A one-dimensional cluster ABCD with contact forces

The real line holds one particle A of mass 2, one particle B of mass 2, one particle C of mass 9 and one particle D of mass 2. H = Σpᵢ²/2mᵢ + Σgᵢⱼδ(xᵢ − xⱼ) over six pairs (ħ = 1), where g(AB) = −1, g(AC) = −3, g(AD) = −2, g(BC) = 1, g(BD) = 0 and g(CD) = −2. Is ABCD stable, and where is the bottom E of its spectrum?

Decimal bounds are rounded outwards (lower ones down, upper ones up). Percentages come from the printed bounds.

A pair of reduced mass μ has the cusp exp(−κ|x|), with κ = −μg: κ(AB) = 1 × 1 = 1, κ(AC) = 3 × 18/11 = 54/11, κ(AD) = 2 × 1 = 2, κ(BC) = −1 × 18/11 = −18/11, κ(BD) = 0 × 1 = 0 and κ(CD) = 2 × 18/11 = 36/11. So AB is bound at −½ × 1 × 1 = −1/2, AC is bound at −½ × 54/11 × 3 = −81/11, AD is bound at −½ × 2 × 2 = −2 and CD is bound at −½ × 36/11 × 2 = −36/11.

Hall–Post: the internal kinetic energy is the sum of the pairs' relative ones with weights (mᵢ + mⱼ)/15, and each weight divides that pair's energy. Dropping the BC repulsion leaves E ≥ −(1/2)/(4/15) − (81/11)/(11/15) − 2/(4/15) − (36/11)/(11/15) = −23115/968 ≥ −23.8792.

Barta: E is at least the least Hψ/ψ of any positive ψ. The product ψ of the six cusps cancels every δ, and decays in each gap at the rate a = Σκ of the pairs spanning it. With vᵢ = −∂ᵢ ln ψ/mᵢ, the twelve orderings up to reflection have
ordering | a | v | Hψ/ψ = −Σ½mv²
ABCD | 87/11, 58/11, 58/11 | −87/22, 29/22, 0, 29/11 | −5887/242
ABDC | 87/11, 58/11, 72/11 | −87/22, 29/22, −7/11, 8/11 | −4879/242
ACBD | 87/11, 51/11, 58/11 | −87/22, 4/11, −7/22, 29/11 | −5635/242
ACDB | 87/11, 51/11, −7/11 | −87/22, 4/11, 29/11, −7/22 | −5635/242
ADBC | 87/11, 101/11, 72/11 | −87/22, −7/11, 29/22, 8/11 | −4879/242
ADCB | 87/11, 101/11, −7/11 | −87/22, −7/11, 12/11, −7/22 | −43/2
BACD | −7/11, 58/11, 58/11 | 7/22, −65/22, 0, 29/11 | −3819/242
BADC | −7/11, 58/11, 72/11 | 7/22, −65/22, −7/11, 8/11 | −2811/242
BCAD | −7/11, 101/11, 58/11 | 7/22, −12/11, 43/22, 29/11 | −357/22
BDAC | −7/11, 51/11, 72/11 | 7/22, −29/11, −21/22, 8/11 | −2503/242
CABD | 72/11, 51/11, 58/11 | −8/11, 21/22, −7/22, 29/11 | −2503/242
CBAD | 72/11, 101/11, 58/11 | −8/11, −29/22, 43/22, 29/11 | −3603/242
The least value, in ABCD, proves E ≥ −5887/242 ≥ −24.3265. The rate between B and ACD is −7/11, so ψ is not normalizable and is no trial state.

The v need not be a gradient. Squaring ∂ᵢ + mᵢvᵢ proves E ≥ −max Σ½mv² whenever the separation speeds of two neighbours, before and after their exchange, add up to at least −2g: 2 for AB, 6 for AC, 4 for AD, −2 for BC, 0 for BD and 4 for CD. The optimum rounds to this, with v reversed and negated in mirror images.
ordering | v | Σ½mv²
ABCD | −3.05, 1.67, −0.15, 2.03 | 16.31355
ABDC | −3.26, 1.58, −1.18, 0.64 | 16.3596
ACBD | −3.28, 0.21, 0.03, 2.33 | 16.38665
ACDB | −3.19, 0.13, 2.46, 0.16 | 16.32935
ADBC | −3.29, −0.98, 1.78, 0.56 | 16.3641
ADCB | −3.47, −0.76, 0.91, 0.13 | 16.36185
BACD | −0.37, −3.09, 0.21, 2.55 | 16.38595
BADC | −0.5, −3.34, −0.66, 1 | 16.3412
BCAD | −0.14, −1.01, 1.69, 2.98 | 16.34655
BDAC | −0.22, −2.94, −1.62, 1.06 | 16.3726
CABD | −1.06, 1.45, 0.29, 3.01 | 16.3029
CBAD | −0.62, −1.75, 1.41, 3.1 | 16.3904
In ACDB, for instance, AC has 3.32 + 2.68 = 6 with CADB, CD has 2.33 + 1.67 = 4 with ADCB and DB has −2.3 + 2.3 = 0 with ACBD. Hence E ≥ −16.3904.

For an upper bound, let the rate in a gap depend freely on the two groups that it separates: a = 6.7 for A–BCD, 0.01 for B–ACD, 8.5 for C–ABD, 5.3 for D–ABC, 6.7 for AB–CD, 5.3 for AC–BD and 8.5 for AD–BC.
ordering | probability, rounded to sum to 1 | v | Σ½mv² | contacts Σga
ABCD | 0.0003 | −3.35, 0, 7/45, 2.65 | 18.35 | −6.7 + 6.7 − 10.6 = −10.6
ABDC | 0.0002 | −3.35, 0, −0.9, 17/18 | 16.05 | −6.7 − 17 = −23.7
ACBD | 0.0003 | −3.35, 7/45, 0, 2.65 | 18.35 | −20.1 + 5.3 = −14.8
ACDB | 0.2070 | −3.35, 7/45, 2.645, 0.005 | 18.33 | −20.1 − 10.6 = −30.7
ADBC | 0.0001 | −3.35, −0.9, 0, 17/18 | 16.05 | −13.4 + 8.5 = −4.9
ADCB | 0.1291 | −3.35, −0.9, 283/300, 0.005 | 16.04 | −13.4 − 17 + 0.01 = −30.39
BACD | 0.2070 | −0.005, −3.345, 7/45, 2.65 | 18.32 | −0.01 − 20.1 − 10.6 = −30.71
BADC | 0.1291 | −0.005, −3.345, −0.9, 17/18 | 16.01 | −0.01 − 13.4 − 17 = −30.41
BCAD | 0.1632 | −0.005, −283/300, 1.6, 2.65 | 13.59 | 0.01 − 25.5 − 10.6 = −36.09
BDAC | 0.1632 | −0.005, −2.645, −1.6, 17/18 | 13.57 | −10.6 − 25.5 = −36.1
CABD | 0.0003 | −17/18, 1.6, 0, 2.65 | 13.60 | −25.5 − 5.3 = −30.8
CBAD | 0.0002 | −17/18, 0, 1.6, 2.65 | 13.60 | 8.5 − 8.5 − 10.6 = −10.6
The unrounded entries give E ≤ −16.1848, and sums of 3, 8 and 24 such functions give −16.1960, −16.2095 and −16.2142 (0.95 s).

Against E ≤ −16.2142, relative gaps are 47% for Hall–Post, 50% for Barta and 0.87% for the unrounded v, whose bound is −16.3557 (30 ms). Dropping the BC repulsion lowers that to −17.080.

The same bound on the fragments gives thresholds of at least −16.2628 for B + ACD, at least −7.5206 for D + ABC, −81/11 for AC + BD, −83/22 for AB + CD, at least −3.2728 for A + BCD, at least −2.6203 for C + ABD and −2 for AD + BC. The upper bound is not below the value for B + ACD, so stability is left open.